Quantum Max Cut on a 3-regular triangle-free graph with 12 vertices and 18 edges

On 12 qubits, hᵢⱼ = (1 − SWAPᵢⱼ)/2 projects on a singlet. Bound the top eigenvalue λ of Σ hᵢⱼ over the 18 edges 1–2, 1–5, 1–7, 2–3, 2–10, 3–4, 3–12, 4–5, 4–11, 5–6, 6–7, 6–9, 7–8, 8–9, 8–12, 9–10, 10–11, 11–12.

Bounds are rounded outwards (lower ones down, upper ones up). Percentages come from the printed bounds, and the share of λ that the matching achieves is rounded down.

Any state's score bounds λ from below. A maximum cut, {1,4,6,8,10,12} | {2,3,5,7,9,11}, misses 2–3, 8–12, and scores 16/2 as a product state. Singlets on the matching 1–5, 2–10, 3–12, 4–11, 6–9, 7–8 leave 1/4 on the other edges, and score 6 + 12/4 = 9.

From above, a star of d edges has Σh ≤ (d+1)/2, so the positive parts of 2⟨h⟩ − 1 form a fractional matching. Its dual, yᵢ + yⱼ ≥ 1 with y = 1/2 on every vertex, gives λ ≤ (18 + 6)/2 = 12.

Squares of Hermitian operators are nonnegative, and expand by h² = h and {hᵢⱼ, hᵢₖ} = (hᵢⱼ + hᵢₖ − hⱼₖ)/2. Images are under (1 9)(2 10)(3 11)(4 12)(5 8)(6 7).
  (2 − (h₁,₂ + h₁,₅ + h₁,₇))² = 4 − 2(h₁,₂ + h₁,₅ + h₁,₇) − 0.5(h₂,₅ + h₂,₇ + h₅,₇), weight 1, 2 images
  (2 − (h₁,₂ + h₂,₃ + h₂,₁₀))² = 4 − 2(h₁,₂ + h₂,₃ + h₂,₁₀) − 0.5(h₁,₃ + h₁,₁₀ + h₃,₁₀), weight 1, 2 images
  (2 − (h₂,₃ + h₃,₄ + h₃,₁₂))² = 4 − 2(h₂,₃ + h₃,₄ + h₃,₁₂) − 0.5(h₂,₄ + h₂,₁₂ + h₄,₁₂), weight 1, 2 images
  (2 − (h₃,₄ + h₄,₅ + h₄,₁₁))² = 4 − 2(h₃,₄ + h₄,₅ + h₄,₁₁) − 0.5(h₃,₅ + h₃,₁₁ + h₅,₁₁), weight 1, 2 images
  (2 − (h₁,₅ + h₄,₅ + h₅,₆))² = 4 − 2(h₁,₅ + h₄,₅ + h₅,₆) − 0.5(h₁,₄ + h₁,₆ + h₄,₆), weight 1, 2 images
  (2 − (h₁,₇ + h₆,₇ + h₇,₈))² = 4 − 2(h₁,₇ + h₆,₇ + h₇,₈) − 0.5(h₁,₆ + h₁,₈ + h₆,₈), weight 1, 2 images
The weighted sum is ≥ 0, with constant 2×4 + 2×4 + 2×4 + 2×4 + 2×4 + 2×4 = 48. Dropping non-edges, each coefficient of −h should reach 4:
  1–2, 9–10: 2×2 = 4
  1–5, 8–9: 2×2 = 4
  1–7, 6–9: 2×2 = 4
  2–3, 10–11: 2×2 = 4
  2–10: 2×2 = 4
  3–4, 11–12: 2×2 = 4
  3–12, 4–11: 2×2 = 4
  4–5, 8–12: 2×2 = 4
  5–6, 7–8: 2×2 = 4
  6–7: 2×2 = 4
So λ ≤ 48/4 = 12.

Diagonalization certifies 11.0025 ≤ λ ≤ 11.0026. Measured from the lower end, the stars are 9.1% off and these squares 9.1%. At level k of a hierarchy, a semidefinite program finds the best sum of squares of degree-k polynomials in Paulis or swaps:
  Pauli level 1 (36 moments): λ ≤ 16.1857, 47% off
  swap level 1 (801 moments, 0.2 s): λ ≤ 11.3243, 2.9% off
  Pauli level 2 (801 moments, 0.6 s): λ ≤ 11.0982, 0.87% off

Uncertified ⟨h⟩ at swap level 1 (in brackets, the top eigenstate), for one edge of each symmetry class: 0.65 (0.63) on 1–2, 0.64 (0.67) on 1–5, 0.63 (0.61) on 1–7, 0.54 (0.43) on 2–3, 0.66 (0.71) on 2–10, 0.59 (0.57) on 3–4, 0.71 (0.79) on 3–12, 0.57 (0.47) on 4–5, 0.67 (0.67) on 5–6, 0.64 (0.64) on 6–7.

Total spin 6 scores 0. For each lower total spin S, the top eigenvalue, and its bound from swap level 1 with ⟨hS²⟩ = S(S+1)⟨h⟩ imposed:
  S = 5, irrep [11,1], dimension 12 − 1 = 11: 2.862; bound 2.976
  S = 4, irrep [10,2], dimension 66 − 12 = 54: 5.393; bound 5.791
  S = 3, irrep [9,3], dimension 220 − 66 = 154: 7.571; bound 8.103
  S = 2, irrep [8,4], dimension 495 − 220 = 275: 9.250; bound 9.763
  S = 1, irrep [7,5], dimension 792 − 495 = 297: 10.409; bound 10.846
  S = 0, irrep [6,6], dimension 924 − 792 = 132: 11.003; bound 11.310
Only S = 0 has a bound reaching λ.

By the printed squares alone, the matching achieves 9/12 ≥ 75.0% of λ.